The Hartree–Fock weight in 2-aminopyrimidine, from energy moments

2-Aminopyrimidine, C₄H₅N₃, is the planar ring N–C(NH₂)–N–CH–CH–CH, numbered 1 to 6 in that order, with N7 on C2. The ring atoms lie on a circle in the yz plane, with z pointing from its centre to C2 and numbers increasing from +z towards +y, and outside bonds are radial (120° angles within substituents). Its bonds, and their symmetric copies, are N1–C2 = 1.34, N3–C4 = 1.33, C4–C5 = 1.40, C2–N7 = 1.35, N–H = 1.01 and C–H = 1.09 Å. Ĥ is the Coulomb Hamiltonian of 8 π electrons (42 more are frozen) in 7 orbitals: π₁² π₂² π₃² π₄² of Hartree–Fock (RHF) in cc-pVDZ, and the 3 virtual π combinations closest to the STO-3G space. Its rounded integrals define a finite-basis problem, not the continuum one. Energies are in mEh, with totals counted from E(RHF) = −317.762 Eh. The Fock levels are π₁ −587 (29% on C2), π₂ −462 (51% on N7), π₃ −410 (32% each on N1 and N3), π₄ −316 (36% on C5), π₅ 207 (32% each on C4 and C6), π₆ 244 (39% on C2) and π₇ 449 (19% on C2). Percentages are uncertified weights of orbitals on atoms and, below, of vectors in excitations i → a of the RHF determinant (only the largest are listed).

ψ is the lowest of 260 ¹A₁ states (in C₂v), with energy E₀. Bound w = |⟨Φ|ψ⟩|², for the RHF determinant Φ, from its Lanczos coefficients a_k (diagonal) and b_k, which encode its energy moments, and a sharp floor under the second level. Bounds are rounded outwards. Widths are taken from the printed bounds; other table entries, intermediate steps and diagnostics use unrounded values.

As exceptions, (V/D)², the share of the variance and the share of the slack come from the printed numbers.

The second ¹A₁ level (77% π₄ → π₆), rounded down, is β = 276. A verified Cholesky factorization of Ĥ − β plus a rank-one term proves that only ψ lies below it (this step needs the whole matrix, and is not timed below). So w is Φ's whole weight below 276. These are the heaviest excitations in ψ, each with the norm V and mean energy D of its part of ĤΦ, and the first-order weight (V/D)² (all uncertified):
excitation | coupling V | energy D | (V/D)² | weight in ψ
π₃ π₄ → π₅ π₆ | 85 | 758 | 0.013 | 0.019
π₃² → π₅² | 83 | 742 | 0.013 | 0.015
π₄² → π₆² | 63 | 683 | 0.0085 | 0.0098
π₁ π₃ → π₅ π₇ | 75 | 1299 | 0.0033 | 0.0074
π₁ π₄ → π₆ π₇ | 47 | 1245 | 0.0014 | 0.0042

Their V² make up 47% of the variance, b₁² = 234.65². With a₁ = 0, Cantelli's inequality gives w ≥ 276²/(276² + 234.65²) ≈ 0.580. Next, a₂ = 939.65, so the Ritz values are 469.825 ∓ √(469.825² + 234.65²) = −55.34 and 994.99. As E₀ is below the first, averaging (Ĥ − 994.99)² in Φ gives w ≤ (234.65² + 994.99²)/1050.33² ≈ 0.948 (Gauss). For the other side, the pivots of the Lanczos matrix minus β start from d₁ = −276, with d₂ = 939.65 − 276 + 234.65²/276 = 863.1. Closing the chain with a* = β + b₂²/d₂ = 276 + 421.05²/863.1 = 481.4 makes β an eigenvalue, with the levels −78.5, 276 and 1223.5 (Gauss–Radau) and the lowest eigenvector (1, −0.3345, 0.2516). No spectrum with these moments has less weight below β (Chebyshev–Markov–Stieltjes), so w ≥ 1/(1 + 0.3345² + 0.2516²) ≈ 0.850.

Repeating this for 8 steps (0.5 ms to find a_k and b_k), the lowest levels also enclose E₀ (Lehmann, Ritz). The last column uses the uncertified w = 0.91202:
k | a_k | b_k | d_k | a* | E₀ ≥ | E₀ ≤ | w ≥ | w ≤ | width/(1 − w)
1 | 0 | 235 | −276 | 77 | −199.5 | 0 | 0.580 | 1 | 4.8
2 | 940 | 421 | 863 | 481 | −78.5 | −55.3 | 0.850 | 0.948 | 1.1
3 | 1280 | 679 | 798 | 854 | −68.9 | −63.2 | 0.893 | 0.927 | 0.39
4 | 1799 | 739 | 945 | 854 | −66.7 | −65.2 | 0.907 | 0.918 | 0.13
5 | 1704 | 746 | 850 | 931 | −66.18 | −65.82 | 0.9107 | 0.9140 | 0.038
6 | 1966 | 1058 | 1035 | 1358 | −66.08 | −65.95 | 0.9116 | 0.9130 | 0.016
7 | 2187 | 1042 | 829 | 1586 | −66.052 | −66.010 | 0.91188 | 0.91238 | 0.0057
8 | 2414 | 936 | 828 | 1334 | −66.045 | −66.032 | 0.91196 | 0.91213 | 0.0019

At k = 3, 56% of the slack is in the lower bound, whose spectrum puts 0.062 at 276. The true second level has 0.0093, and the heaviest excited levels have 0.0093 at 277 (77% π₄ → π₆), 0.012 at 466 (33% π₁ → π₆) and 0.012 at 551 (18% π₂ → π₇), uncertified. Lowering β to 105 or 2 would leave w ≥ 0.825 or 0.542. Knowing E₀ = −66.04 would give Eckart's w ≥ 276/342.04 ≈ 0.806, and Gordon's w ≤ 1/(1 + (66.04/234.65)²) ≈ 0.927, and then [0.900, 0.916] at k = 2, [0.9092, 0.9131] at k = 3 and [0.91142, 0.91233] at k = 4.